Three electrons on a ring with a barrier

Three electrons (ħ = m = 1) move in the continuum on a ring of circumference 8, with −4 ≤ x ≤ 4, in the potential v(x) = χ[−0.25, 0.25], where χ is 1 on its interval and 0 elsewhere. They have the softened Coulomb repulsion w(r) = 2/√(r² + 0.25) along the chord r = (8/π)|sin(πΔx/8)|. E is the lowest doublet without flux. What does a flux Φ of half a quantum do?

Bounds, including those on w and one-electron levels, are rounded outwards (lower ones down, upper ones up). Gaps come from the printed numbers.

The lowest one-electron levels are:
Φ | orbital | free wavenumber | energy to first order in v | certified at least
0 | 1 | 0 | 0 + 0.063 | 0.037
0 | 2, 3 | ±(1/4)π | 0.308 + 0.063 ± 0.061 | 0.309, 0.420
0 | 4, 5 | ±(1/2)π | 1.234 + 0.063 ± 0.056 | 1.239, 1.355
½ | 1, 2 | ±(1/8)π | 0.077 + 0.063 ± 0.062 | 0.077, 0.168
½ | 3, 4 | ±(3/8)π | 0.694 + 0.063 ± 0.059 | 0.697, 0.813
Dropping w gives E ≥ 2 × 0.037 + 0.309 = 0.383, and w ≥ w(8/π) ≥ 0.770 for each of three pairs raises that to 2.693.

A preliminary trial state gives E ≤ 3.83. Bazley's inequality w ≥ P[P(w + c)⁻¹P]⁻¹P − c holds for any projection P and shift c > 0. If P keeps the orbital products with energy under the cutoff 3.83 + 3c, all others stay at or above 3.83, and a finite matrix gives the bound. Projected singly, the pairs in the orbitals (1,1,2), even or odd under exchange, would trade means for harmonic means:
pair | number | ⟨w⟩ | 1/⟨1/(w + 0.5)⟩ − 0.5
(1,1) even | 1 | 1.571 | 1.272
(1,2) odd | 1.5 | 1.509 − 0.562 ≈ 0.947 | 0.909
(1,2) even | 0.5 | 1.509 + 0.562 ≈ 2.071 | 1.722
First order is about 0.383 + 1.571 + 1.5 × 0.947 + 0.5 × 2.071 ≈ 4.410. The cutoff 5.33 keeps 87 doublets and gives 3.817. The best trial state's main configurations in the first eight orbitals have these uncertified weights.
orbitals | energy | in that matrix's lowest state | in the best trial state
(1,1,2) | 2 × 0.037 + 0.309 = 0.383 | 0.6774 | 0.6743
(2,3,3) | 0.309 + 2 × 0.420 = 1.149 | 0.1340 | 0.1337
(1,2,3) | 0.037 + 0.309 + 0.420 = 0.766 | 0.0568 | 0.0568
(1,2,5) | 0.037 + 0.309 + 1.355 = 1.701 | 0.0486 | 0.0490
(1,3,4) | 0.037 + 0.420 + 1.239 = 1.696 | 0.0479 | 0.0484
(1,1,4) | 2 × 0.037 + 1.239 = 1.313 | 0.0120 | 0.0121
(3,4,5) | 0.420 + 1.239 + 1.355 = 3.014 | 0.0046 | 0.0050
all others | – | 0.0187 | 0.0207

Rayleigh–Ritz gives upper bounds, and gaps are relative to w's effect, 3.44.
c | cutoff | states | lower | upper | gap | time
0.5 | 5.33 | 87 | 3.8174 | 3.8219 | 0.13% | 30 ms
2 | 9.83 | 244 | 3.81977 | 3.82063 | 0.025% | 60 ms
5 | 18.83 | 642 | 3.82025 | 3.82039 | 0.0041% | 0.20 s
10 | 33.83 | 1586 | 3.820329 | 3.820354 | 0.00073% | 1.8 s
So 3.820329 ≤ E ≤ 3.820354. The trial state has ⟨Σw⟩ ≈ 3.11 and largest natural occupations 1.555, 0.947, 0.385, 0.063.

The same method encloses the other states.
state | bound without w | main orbitals and weight | lower | upper | minus E
lowest quartet at Φ = 0 | 0.766 | (1,2,3), 97% | 3.812735 | 3.812756 | [−0.007619, −0.007573]
lowest doublet at Φ = ½ | 0.322 | (1,1,2), 67% | 3.756134 | 3.756162 | [−0.064220, −0.064167]
lowest quartet at Φ = ½ | 0.942 | (1,2,3), 97% | 3.975773 | 3.975787 | [0.155419, 0.155458]
The flux lowers the ground state by between 0.056573 and 0.056622. The ground state is a quartet at Φ = 0 and a doublet at Φ = ½.

Other repulsions give:
w | ground state at Φ = 0 | at Φ = ½ | shift
0.2/√(r² + 0.25) | doublet [0.77921, 0.77926] | doublet [0.71821, 0.71826] | [−0.06105, −0.06095]
0.5/√(r² + 0.25) | doublet [1.33886, 1.33897] | doublet [1.27883, 1.27893] | [−0.06014, −0.05993]
1/√(r² + 0.25) | doublet [2.21087, 2.21104] | doublet [2.14990, 2.15006] | [−0.06114, −0.06081]
3/√(r² + 0.25) | quartet [5.29525, 5.29532] | doublet [5.27815, 5.27834] | [−0.01717, −0.01691]